Handy–Bessis bounds for the asymmetric double well 2x⁴ − x³ − 2x² − 0.1x

A particle on the whole line has H = ½p² + V, with V = 2x⁴ − x³ − 2x² − 0.1x and ħ = m = 1. V has a local minimum of −1.13 at x ≈ 0.928; a local minimum of −0.202 at x ≈ −0.528; a local maximum of 0.00127 at x ≈ −0.0255. Bound the lowest level, E₀.

Bounds, including derived ones, are rounded outwards (lower ones down, upper ones up). Widths come from the printed numbers.

The lowest state has no node, so μₜ = ∫xᵗψ dx are the moments of a positive measure. For a test function h, (H − E)h = R with
  R = −0.5h″ + (2x⁴ − x³ − 2x² − 0.1x − E)h.
At E = E₀, ∫Rψ dx = 0. Taking h = xᵗ gives
  2μₜ₊₄ − μₜ₊₃ − 2μₜ₊₂ − 0.1μₜ₊₁ − Eμₜ − 0.5t(t − 1)μₜ₋₂ = 0
With μ₀ = 1, in terms of E, μ₁, μ₂ and μ₃,
  μ₄ = 0.5E + 0.05μ₁ + μ₂ + 0.5μ₃
  μ₅ = 0.25E + 0.025μ₁ + 0.5Eμ₁ + 0.55μ₂ + 1.25μ₃
  μ₆ = (40 + 50E + 5μ₁ + 20Eμ₁ + 102μ₂ + 40Eμ₂ + 94μ₃)/80
  μ₇ = (200 + 470E + 1247μ₁ + 500Eμ₁ + 990μ₂ + 200Eμ₂ + 1490μ₃ + 400Eμ₃)/800

Their Hankel matrix must be positive. For instance,
  μ₂μ₄ − μ₃² = 0.5Eμ₂ + 0.05μ₁μ₂ + μ₂² + 0.5μ₂μ₃ − μ₃² ≥ 0
Where that fails, some h has R > 0, which the integral above forbids at E₀. At E = −0.7,
  h = x⁴ − 2x³ − 5x² + 5x + 12
  h″ = 12x² − 12x − 10
  R = 2x⁸ − 5x⁷ − 10x⁶ + 18.9x⁵ + 29.9x⁴ − 22.9x³ − 34x² + 8.3x + 13.4
R is positive, with minimum 0.43 at x ≈ 0.948. As h > 0 too, the local energy E + R/h exceeds E, and E₀ > −0.7 (Barta).
At E = 1,
  h = x⁶ − 10x⁴ + 40x² − 43
  h″ = 30x⁴ − 120x² + 80
  R = 2x¹⁰ − x⁹ − 22x⁸ + 9.9x⁷ + 99x⁶ − 39x⁵ − 171x⁴ + 39x³ + 106x² + 4.3x + 3
R is positive, with minimum 3.0 at x ≈ −0.0205. Here h changes sign at x ≈ ±1.28. Kept only where h < 0, so that hR < 0, the test function is a trial state of energy below E, so E₀ < 1.
The table has the best bounds found as more moments are used, each with an exactly checked h. Diagonalization guides the search for E. The interval's width is relative to the first excitation energy, E₁ − E₀ ≈ 1.51.

moments up to | matrix size | E₀ | width | seconds
x⁴ | 3 | ≥ −1.14 | — | 0.01
x⁶ | 4 | ≥ −1.14 | — | 0.02
x⁸ | 5 | ≥ −0.64 | — | 0.02
x¹⁰ | 6 | [−0.24, 0.64] | 0.58 | 0.02
x¹² | 7 | [−0.23, 0.26] | 0.32 | 0.03
x¹⁴ | 8 | [0.02, 0.26] | 0.16 | 0.03
x¹⁶ | 9 | [0.055, 0.132] | 0.051 | 0.04
x²⁰ | 11 | [0.0845, 0.102] | 0.012 | 0.06
x²⁴ | 13 | [0.0878, 0.0900] | 0.0015 | 0.08
x²⁸ | 15 | [0.08865, 0.08906] | 2.7×10⁻⁴ | 0.1
x³² | 17 | [0.088925, 0.088970] | 3.0×10⁻⁵ | 0.1
x⁴⁰ | 21 | [0.08894841, 0.0889493] | 5.9×10⁻⁷ | 0.3

Any positive factor may multiply both the measure and the test function, which changes the recursion. With moments up to x¹⁶, and factors scaled to the diagonalized state's size:

factor | E₀ | width
exp(−0.2x²) | [0.071, 0.129] | 0.038
exp(−0.5x²) | [0.079, 0.109] | 0.020
exp(−1.3x²) | [0.0868, 0.0939] | 0.0047

With the factor exp(−1.3x²),
  R = −0.5h″ + 2.6xh′ + (2x⁴ − x³ − 5.38x² − 0.1x + 1.3 − E)h
  2μₜ₊₄ − μₜ₊₃ − 5.38μₜ₊₂ − 0.1μₜ₊₁ + [1.3(2t + 1) − E]μₜ − 0.5t(t − 1)μₜ₋₂ = 0
At E = −0.1,
  h = x⁴ + 2x³ + 3x² + 1.1x + 2.36
  h′ = 4x³ + 6x² + 6x + 1.1
  h″ = 12x² + 12x + 6
  R = 2x⁸ + 3x⁷ − 1.38x⁶ − 11.66x⁵ − 0.92x⁴ + 9.822x³ + 0.9932x² − 1.836x + 0.304
R is positive, with minimum 0.044 at x ≈ 0.232. Also h > 0, so E₀ > −0.1.
At E = 0.11,
  h = x⁸ + 4x⁷ + 3x⁶ − 9.4x⁵ − 14.6x⁴ − 26x³ − 46x² − 22.1x − 38.5
  h′ = 8x⁷ + 28x⁶ + 18x⁵ − 47x⁴ − 58.4x³ − 78x² − 92x − 22.1
  h″ = 56x⁶ + 168x⁵ + 90x⁴ − 188x³ − 175.2x² − 156x − 92
  R = 2x¹² + 7x¹¹ − 3.38x¹⁰ − 43.42x⁹ − 14.35x⁸ + 90.432x⁷ + 35.858x⁶ − 74.246x⁵ − 19.034x⁴ + 22.258x³ + 3x² − 1.909x + 0.185
R is positive, with minimum 0.026 at x ≈ 0.146. Here h changes sign at x ≈ −1.83 and 2.03, so E₀ < 0.11.

moments up to | E₀ with this factor | width | seconds
x⁴ | ≥ −4.49 | — | 0.02
x⁶ | [−0.76, 1.48] | 1.5 | 0.02
x⁸ | [−0.08, 0.52] | 0.40 | 0.02
x¹⁰ | [−0.06, 0.21] | 0.18 | 0.02
x¹² | [0.02, 0.107] | 0.058 | 0.03
x¹⁴ | [0.080, 0.107] | 0.018 | 0.04
x¹⁶ | [0.0868, 0.0939] | 0.0047 | 0.04
x²⁰ | [0.08864, 0.08928] | 4.2×10⁻⁴ | 0.06
x²⁴ | [0.088915, 0.088964] | 3.2×10⁻⁵ | 0.08
x²⁸ | [0.0889480, 0.0889517] | 2.5×10⁻⁶ | 0.1
x³² | [0.08894856, 0.08894884] | 1.9×10⁻⁷ | 0.2

Perturbation theory about the oscillator 3.38x², whose lowest state is exp(−1.3x²), multiplies that state by 1 + h₁ + h₂ + …, with
  h₁ = (1890x + 8241x² + 1300x³ − 1950x⁴)/10140
  h₂ = (412039800x + 497900610x² + 492088740x³ + 717503553x⁴ + 121882800x⁵ − 345148700x⁶ − 65910000x⁷ + 49432500x⁸)/2673309600
Its partial sums, of the terms as rounded, compare with the best bounds on E₀ as follows.

order | energy term | sum | (sum − nearer bound)/(E₁ − E₀)
0 and 1 | 1647/3380 ≈ 0.48728 | 0.48728 | 0.26
2 | ≈ −0.18625 | 0.30103 | 0.14
3 | ≈ −0.09098 | 0.21005 | 0.080
4 | ≈ −0.05727 | 0.15278 | 0.042
5 | ≈ −0.03405 | 0.11873 | 0.020
6 | ≈ −0.02361 | 0.09512 | 0.0041

Let E* be the lowest level for V = 2x⁴ − x³ − x² − 0.1x. With test functions exp(−1.3x²) h,
  R = −0.5h″ + 2.6xh′ + (2x⁴ − x³ − 4.38x² − 0.1x + 1.3 − E)h
  2μₜ₊₄ − μₜ₊₃ − 4.38μₜ₊₂ − 0.1μₜ₊₁ + [1.3(2t + 1) − E]μₜ − 0.5t(t − 1)μₜ₋₂ = 0
  μ₄ = −0.65 + 0.5E + 0.05μ₁ + 2.19μ₂ + 0.5μ₃
  μ₅ = −0.325 + 0.25E − 1.925μ₁ + 0.5Eμ₁ + 1.145μ₂ + 2.44μ₃
  μ₆ = (−5430 + 6100E − 4265μ₁ + 1250Eμ₁ + 10593μ₂ + 2500Eμ₂ + 11825μ₃)/5000
At E = 0.37,
  h = x⁴ + 5x³ + 10x² + 4x + 11
  h′ = 4x³ + 15x² + 20x + 4
  h″ = 12x² + 30x + 20
  R = 2x⁸ + 9x⁷ + 10.62x⁶ − 24x⁵ − 14.97x⁴ + 14.13x³ + 6.72x² − 1.98x + 0.23
R is positive, with minimum 0.11 at x ≈ 0.114. Also h > 0, so E* > 0.37.
At E = 0.55,
  h = x⁶ − 0.5x⁴ − 3x³ − 5.3x² − 2.8x − 7
  h′ = 6x⁵ − 2x³ − 9x² − 10.6x − 2.8
  h″ = 30x⁴ − 6x² − 18x − 10.6
  R = 2x¹⁰ − x⁹ − 5.38x⁸ − 5.6x⁷ + 10.94x⁶ + 12.89x⁵ − 8.261x⁴ − 5.856x³ + 2.405x² + 0.32x + 0.05
R is positive, with minimum 0.038 at x ≈ 0.584. Here h changes sign at x ≈ −1.39 and 2.02, so E* < 0.55.
Moments up to x³² put E* in [0.48985072, 0.48985081], and E* − E₀ in [0.40090188, 0.40090225].